The hyperfine ground state of a quantum dot with 224 nuclei

A spin 1/2, S₁, has H = Σ A S₁·I (model values, MHz) with 24 × ²⁷Al (I = 5/2, A = 12), 100 × ⁷¹Ga (I = 3/2, A = 10) and 100 × ⁷¹Ga (I = 3/2, A = 6). Bound the lowest energy E₀.

Bounds are rounded outwards (lower ones down, upper ones up), term by term in the sums for δ. Errors come from the printed bounds.

E₀ is at least the sum of the minima of H's parts, and for spins a ≤ b a dot product lies between −a(b+1) and ab. Nucleus by nucleus, E₀ ≥ −24×12×(1/2)×(5/2 + 1) − 100×10×(1/2)×(3/2 + 1) − 100×6×(1/2)×(3/2 + 1) = −2504.

Call the groups' total spins S₂ to S₄. A star of bonds has no sign problem, so by Perron–Frobenius the ground state has each at its largest size, K = 24×5/2 = 60 for S₂, 100×3/2 = 150 for S₃ and 100×3/2 = 150 for S₄. Lieb–Mattis gives its total spin, S = |60 + 150 + 150 − 1/2| = 719/2. The collinear state gives E₀ ≤ −(1/2)×(12×60 + 10×150 + 6×150) = −1560, and group by group E₀ ≥ −12×(1/2)×(60 + 1) − 10×(1/2)×(150 + 1) − 6×(1/2)×(150 + 1) = −1574.

Slice the couplings into nested layers, each with one coupling to a sum of spins S(…):
  2 S₁·S₂ ≥ −2×(1/2)×(60 + 1) = −61
  4 S₁·S(2,3) ≥ −4×(1/2)×(210 + 1) = −422
  6 S₁·S(2,3,4) ≥ −6×(1/2)×(360 + 1) = −1083
So E₀ ≥ −1566.

For spin 1/2 and A > 0 the ground state has every group up and the central spin down, mixed with single flip-flops. Its energy is −ΣAK/2 − δ, where the secular equation reads δ = Σ A²K/(2ΣAK + 2δ − A). Here 2ΣAK = 6240 and A²K = 12²×60 = 8640, 10²×150 = 15000, 6²×150 = 5400. The right side falls with δ, so upper and lower bounds alternate, starting from half the largest A:
  δ ≤ 6 gives δ ≥ 8640/6240 + 15000/6242 + 5400/6246 ≥ 1.384 + 2.403 + 0.864 = 4.651
  δ ≥ 4.651 gives δ ≤ 8640/6237.302 + 15000/6239.302 + 5400/6243.302 ≤ 1.386 + 2.405 + 0.865 = 4.656
So E₀ ≥ −(6240/4 + 4.656) = −1564.656, and E₀ ≤ −1564.651.

From above, couple spins of sizes a and b to c (a ⊗ b → c), step by step. In a coupled state Sᵢ acts as gᵢS(X) (projection theorem), with g = 1 at first. Joining X to Y adds the energy G times the product S(X)·S(Y), where G = Σ A gᵢgⱼ over the bonds between them:
  Align S(2,3,4) to 360: g = 1/6 for spin 60 and 5/12 for spin 150.
  S₁ with S(2,3,4), 1/2 ⊗ 360 → 719/2: product (129599.75 − 0.75 − 129960)/2 = −180.5, G = 12×(1/6) + 10×(5/12) + 6×(5/12) = 26/3, energy −4693/3.
So E₀ ≤ −4693/3, with S = 719/2.

Diagonalizing 4 states certifies −1564.6543 ≤ E₀ ≤ −1564.6542 MHz. Measured from the upper end, and relative to the 4.6542 that it gains below the collinear state, the errors are 20183% for nuclei, 201% for groups, 29% for layers, 0.039% for δ's lower bound on E₀ and 6.9% for the coupled state. At total Sᶻ = 719/2, ⟨Sᶻ⟩ ≈ −0.499 for S₁, 60.000 for S₂, 149.999 for S₃ and 150.000 for S₄.